Lattice gas on the strained honeycomb lattice, with a hard core, V₂, V₃ and V₄

The infinite strained honeycomb lattice has sites (0,0), (0,2), repeated with periods (1,3) and (−1,3), with metric R² = 4x² + y². Each site has an occupation n = 0 or 1, and H = Σ V nᵢnⱼ, counting each pair once, with couplings labelled by symmetry class. No two particles may form a pair of class 1.

class | R² | example | pairs per site
1 | 4 | (0,0) to (0,2) | 1/2
2 | 5 | (1,−1) to (0,0) | 1
3 | 13 | (0,0) to (1,3) | 2
4 | 16 | (0,0) to (2,0) | 1

Bound the least energy per site E₀ at each density θ from 0 to close packing, for (V₂, V₃, V₄) = (12, 6, 1), (20, 19, 15), (10, 2, 1) and (10, 3, 2).

With spatial averages θ = ⟨n⟩ and P = ⟨nᵢnⱼ⟩, the energy per site is E = V₂P₂ + 2V₃P₃ + V₄P₄. An inequality that holds in every state of a small cluster can be averaged over all the cluster's symmetry images. That makes it a linear constraint on these moments in any configuration, periodic or not. Below, a, b, c, … are the values on a cluster's sites, in order, and brackets give the classes of their pairs. Coexisting domains of two structures attain the chord between their points (θ, E). Kanamori's method proves a chord to be E₀ by writing E minus the chord as a sum of nonnegative terms.

For (12, 6, 1), E = 12P₂ + 12P₃ + P₄. A search of periodic cells suggests these structures, with moments (θ, P₂, P₃, P₄):
I: the empty lattice; (0, 0, 0, 0); E = 0
II: particles only at (0,0), (2,2), with periods (2,6), (−2,6) (8-site cell); (1/4, 0, 0, 0); E = 0
III: particles only where y ≡ 0, 5 mod 9 (6-site cell); (1/3, 0, 0, 1/3); E = 1/3
IV: particles only where x + y ≡ 0 mod 4 (4-site cell); (1/2, 1/4, 1/4, 0); E = 6

Chord I–II is exact, as E = 12P₂ + 12P₃ + P₄ ≥ 0.
On the 4-site cluster a (−1,−1), b (1,−1), c (0,0), d (0,2) [cd excluded; ac, bc in class 2; ad, bd in 3; ab in 4], the integer N = a+b+c+d has ⟨N⟩ = 4θ and ⟨N²⟩ = 4θ + 4P₂ + 4P₃ + 2P₄, so (N−1)(N−2) ≥ 0 gives L₁ = 1 − 4θ + 2P₂ + 2P₃ + P₄ ≥ 0.
Chord II–III is exact, as E − (4θ − 1) = L₁ + 10P₂ + 10P₃ ≥ 0.
On the triangle a (1,−1), b (0,0), c (0,2) [bc excluded; ab in 2; ac in 3], (a+b+c−1)(a+b+c−2) ≥ 0 gives L₂ = 1 − 3θ + P₂ + P₃ ≥ 0.
Chord III–IV is exact, as E − (34θ − 11) = L₁ + 10L₂ ≥ 0.
On (0,0), (0,2) [excluded], L₃ = ⟨(1−a)(1−b)⟩ = 1 − 2θ ≥ 0.
Also 1/2 − θ = (1/2)L₃, so IV is close-packed.

So at chemical potential μ the ground state has θ = 1/4 for 0 < μ < 4 and θ = 1/3 for 4 < μ < 34. A linear program at fixed θ also bounds E₀, starting from the range that the one-site moment leaves each term alone (Fréchet's inequalities). The table gives its bound at the θ of II, III and IV as larger clusters are admitted, and the worst gap there, relative to |E| = 6 of IV.

θ | 1/4 | 1/3 | 1/2 | gap
each term alone (Fréchet) | 0 | 0 | 0 | 100%
plus L on ≤ 2 sites | 0 | 0 | 0 | 100%
plus L on ≤ 3 sites | 0 | 0 | 6 | 5.6%
plus L on ≤ 4 sites | 0 | 1/3 | 6 | 0

For (20, 19, 15), E = 20P₂ + 38P₃ + 15P₄. The candidates are:
I: θ = 0, E = 0
II: θ = 1/4, E = 0
V: particles only where x + y ≡ 0 mod 3 (6-site cell); (1/3, 1/6, 0, 0); E = 10/3
IV: θ = 1/2, E = 29/2

Chord I–II is exact, as E = 20P₂ + 38P₃ + 15P₄ ≥ 0.
Chord II–V is exact, as E − (40θ − 10) = 10L₁ + 18P₃ + 5P₄ ≥ 0.
On (0,0), (2,0), (1,5) [ab in 4; ac, bc in a further class 6, with R² = 29], (a+b−c)(a+b−c−1) ≥ 0 gives θ + P₄ − 2P₆ ≥ 0. On the parallelogram a (1,−3), b (1,−1), c (0,0), d (0,2) [ab, cd excluded; bc in 2; ac, bd in 3; ad in 6], N = a+b+c+d has ⟨N⟩ = 4θ and ⟨N²⟩ = 4θ + 2P₂ + 4P₃ + 2P₆, so (N−1)(N−2) ≥ 0 gives 1 − 4θ + P₂ + 2P₃ + P₆ ≥ 0. Adding these two with weights 1 and 2 cancels P₆ and leaves L₄ = 2 − 7θ + 2P₂ + 4P₃ + P₄ ≥ 0.
Chord V–IV is exact, as E − (67θ − 19) = L₁ + 9L₄ + 5P₄ ≥ 0.
So θ = 1/4 for 0 < μ < 40 and θ = 1/3 for 40 < μ < 67. At θ = 1/2 the linear program's bound, with Fréchet's inequalities always kept, drops from 29/2 to 10 without L₄. No other single L matters there.

For (10, 2, 1), E = 10P₂ + 4P₃ + P₄. The candidates are:
I: θ = 0, E = 0
II: θ = 1/4, E = 0
III: θ = 1/3, E = 1/3
VI: particles only where 6x + y ≡ 0, 3, 11, 14, 15, 23 mod 24 (16-site cell); (3/8, 0, 1/8, 1/4); E = 3/4
VII: particles only at (1,−7), (−1,−3), (1,−3), (3,−3), (0,0), (4,0), (2,2), (−1,3), (1,5), (3,5), (0,8), (2,8), with periods (6,0), (3,15) (30-site cell); (2/5, 0, 1/5, 4/15); E = 16/15
VIII: particles only at (0,−10), (2,−10), (−2,−6), (0,−6), (2,−6), (4,−6), (6,−6), (−3,−3), (−1,−3), (1,−3), (3,−3), (5,−1), (−2,0), (0,0), (2,0), (4,2), (6,2), (−1,3), (1,3), (−3,5), (3,5), (5,5), (0,6), (−2,8), (2,8), (4,8), (6,8), (−1,11), (1,11), (3,11), with periods (10,0), (5,21) (70-site cell); (3/7, 0, 2/7, 11/35); E = 51/35
IX: particles only at (1,−13), (−2,−10), (0,−10), (2,−10), (4,−10), (−3,−7), (−1,−7), (1,−7), (3,−7), (5,−7), (7,−7), (−3,−3), (−1,−3), (1,−3), (3,−3), (5,−3), (7,−3), (−2,0), (0,0), (2,0), (4,0), (6,0), (−4,2), (−1,3), (1,3), (3,3), (5,3), (−3,5), (7,5), (0,6), (2,6), (4,6), (−4,8), (−2,8), (6,8), (1,9), (3,9), (−3,11), (−1,11), (5,11), (2,12), (0,14), with periods (12,0), (6,24) (96-site cell); (7/16, 0, 5/16, 1/3); E = 19/12
X: particles only where y ≡ 2 mod 3 (2-site cell); (1/2, 0, 1/2, 1/2); E = 5/2

Chord I–II is exact, as E = 10P₂ + 4P₃ + P₄ ≥ 0.
Chord II–III is exact, as E − (4θ − 1) = L₁ + 8P₂ + 2P₃ ≥ 0.
Chord III–VI is exact, as E − (10θ − 3) = L₁ + 2L₂ + 6P₂ ≥ 0.
On a (−1,−1), b (1,−1), c (−2,0), d (0,0), e (2,0), f (0,2), g (−1,3), k (1,3), l (−1,5), m (1,5), o (0,6), add these lines, whose means follow the arrows:
  −2o − 3(g + k + l + m) − 4(a + b) − 8f − 10d → −40θ
  4(ad + bd + fg + fk) + 2(ac + be + lo + mo) → 24P₂
  3(fl + fm) + 2(af + bf + dg + dk) + go + ko − 2(cg + ek) → 12P₃
  2(ab + cd + de) → 6P₄
  2(dl + dm) − 2(cl + em) → 0, in class 6
Over 864 allowed states the least sum is −12, so L₅ = 6 − 20θ + 12P₂ + 6P₃ + 3P₄ ≥ 0.
Chord VI–VII is exact, as E − ((38/3)θ − 4) = 2L₂ + (1/3)L₅ + 4P₂ ≥ 0.
On (1,−1), (0,0), (2,0) [ab, ac in 2; bc in 4], (a+b+c−1)(a+b+c−2) ≥ 0 gives L₆ = 1 − 3θ + 2P₂ + P₄ ≥ 0.
Chord VII–VIII is not proved: E − ((41/3)θ − 31/7) = (20/7)L₂ + (4/21)L₅ + (3/7)L₆ + 4P₂ ≥ 0 falls 1/35 short, at moments (3/7, 0, 2/7, 2/7) for which no structure was found.
Chord VIII–IX is not proved: E − ((212/15)θ − 162/35) = (114/35)L₂ + (13/105)L₅ + (22/35)L₆ + 4P₂ ≥ 0 falls 1/35 short, at moments (3/7, 0, 2/7, 2/7) for which no structure was found.
Chord IX–X is not proved: E − ((44/3)θ − 34/7) = (26/7)L₂ + (1/21)L₅ + (6/7)L₆ + 4P₂ ≥ 0 falls 1/42 short.
So θ = 1/4 for 0 < μ < 4, θ = 1/3 for 4 < μ < 10 and θ = 3/8 for 10 < μ < 38/3. This leaves out the structures next to an unproved chord. At θ = 1/2 the linear program's bound drops from 5/2 to 13/6 without L₂ and 7/3 without L₆. No other single L matters there.

For (10, 3, 2), E = 10P₂ + 6P₃ + 2P₄. The candidates are:
I: θ = 0, E = 0
II: θ = 1/4, E = 0
III: θ = 1/3, E = 2/3
VI: θ = 3/8, E = 5/4
VII: θ = 2/5, E = 26/15
XI: particles only at (0,−6), (2,−4), (−1,−3), (1,−1), (3,−1), (5,−1), (0,0), (−2,2), (1,3), (3,3), (5,3), (−1,5), (2,6), (0,8), with periods (4,12), (−4,12) (32-site cell); (7/16, 1/16, 1/4, 3/16); E = 5/2
X: θ = 1/2, E = 4

Chord I–II is exact, as E = 10P₂ + 6P₃ + 2P₄ ≥ 0.
Chord II–III is exact, as E − (8θ − 2) = 2L₁ + 6P₂ + 2P₃ ≥ 0.
Chord III–VI is exact, as E − (14θ − 4) = 2L₁ + 2L₂ + 4P₂ ≥ 0.
Chord VI–VII is exact, as E − ((58/3)θ − 6) = 2L₂ + (2/3)L₅ ≥ 0.
Chord VII–XI is not proved: E − ((184/9)θ − 136/21) = (62/21)L₂ + (32/63)L₅ + (10/21)L₆ ≥ 0 falls 2/63 short, at moments (3/7, 0, 2/7, 2/7) for which no structure was found.
Chord XI–X is exact, as E − (24θ − 8) = 6L₂ + 2L₆ ≥ 0.
So θ = 1/4 for 0 < μ < 8, θ = 1/3 for 8 < μ < 14 and θ = 3/8 for 14 < μ < 58/3. This leaves out the structures next to an unproved chord. At θ = 1/2 the linear program's bound drops from 4 to 59/18 without L₂ and 11/3 without L₆. No other single L matters there.

The searches whose results were kept took 3 s.